A Delsarte–Yudin test of orthogonal simplices with 2 and 4 vertices as a ground state of 1/r on S³

N = 6 classical particles lie on the unit sphere in ℝ⁴, and r is the chord between two. The energy E sums 1/r over all 15 pairs, and E₀ is its minimum. The candidate is the vertices of regular simplices of 2 and 4 points, centred at 0 in mutually orthogonal subspaces.

Bounds are rounded outwards (lower ones down, upper ones up). Unlike other decimals, differences from a bound (also as percentages) use its printed value.

The simplices contain 1 pair with inner product −1 and 6 pairs with inner product −1/3, and the other 8 pairs are orthogonal.

With t = x·y = 1 − r²/2, a pair has f(t) = 1/(2 − 2t)^(1/2). The zonal polynomials of S³ are P₁ = t, P₂ = (4t² − 1)/3, P₃ = 2t³ − t, P₄ = (16t⁴ − 12t² + 1)/5, … Decimals are calculated from unrounded values, and then rounded.
t | partners n (mean) | f | P₂ | P₃ | P₄
−1 | 1/3 | 0.5 | 1 | −1 | 1
−1/3 | 2 | 0.6123724 | −5/27 | 7/27 | −11/405
0 | 8/3 | 0.7071068 | −1/3 | 0 | 1/5
So E/N = ½ Σ n f = 1.638515. The candidate's structure factors S_k = 1 + Σ n P_k are S₁ = 0, S₂ = 2/27, S₃ = 32/27, S₄ = 734/405, so it's a 1-design. Any configuration's S_k are sums of squares, and for h = Σ c_k P_k,
2E/N = 6c₀ − h(1) + Σ n (f − h) + Σ_(k≥1) c_k S_k.
A bound needs h ≤ f and c₁, c₂, … ≥ 0.

Interpolating f at its own −1, −1/3, −1/3, 0, 0 gives Newton coefficients 0.5, 0.1685587, 0.09162151, 0.0720686, 0.06101422, and h = 0.7795314 + 0.4404329 P₁ + 0.228714 P₂ + 0.08687949 P₃ + 0.01906695 P₄. It proves E₀/N ≥ 1.56128, and misses the candidate by (c₂S₂ + c₃S₃ + c₄S₄)/2 ≈ 0.0772.

In an ideal 2-design, the 5 partners would have Σt = −1, Σt² = 1/2. Radau quadrature puts them at −1 and the root of 8t + 1, with weights 0.43, 4.57. The divided differences of f at −1, −1/8, −1/8 are
order 0: 0.5, 0.6666667, 0.6666667
order 1: 0.1904762, 0.2962963
order 2: 0.1209373
Newton's products expand as
t + 1 = 1 + P₁
(t + 1)(t + 1/8) = 3/8 + (9/8) P₁ + (3/4) P₂
So h = 0.7358277 + 0.3265306 P₁ + 0.09070295 P₂. The slack f − h = (t + 1)(t + 1/8)² f⁽³⁾(ξ)/6 is nonnegative, like every derivative of f. Hence E₀/N ≥ (6c₀ − h(1))/2 ≈ (6 × 0.7358277 − 1.153061)/2, and
1.63095 ≤ E₀/N ≤ 1.63852.

These bounds differ by 0.00757, which is 1.6% of the 0.484 saved over random positions. Of the slack, 28.9% comes from t = −1/3, 26.7% from t = 0 and 44.4% from S₂. The candidate is not a ground state: numerical descent reaches a verified E/N ≤ 1.63802, which is below the candidate's E/N by 0.00050, or 6.6% of the gap. So 1.63095 ≤ E₀/N ≤ 1.63802.

Lower degrees give 1.613 (degree 1, contacts at −0.2).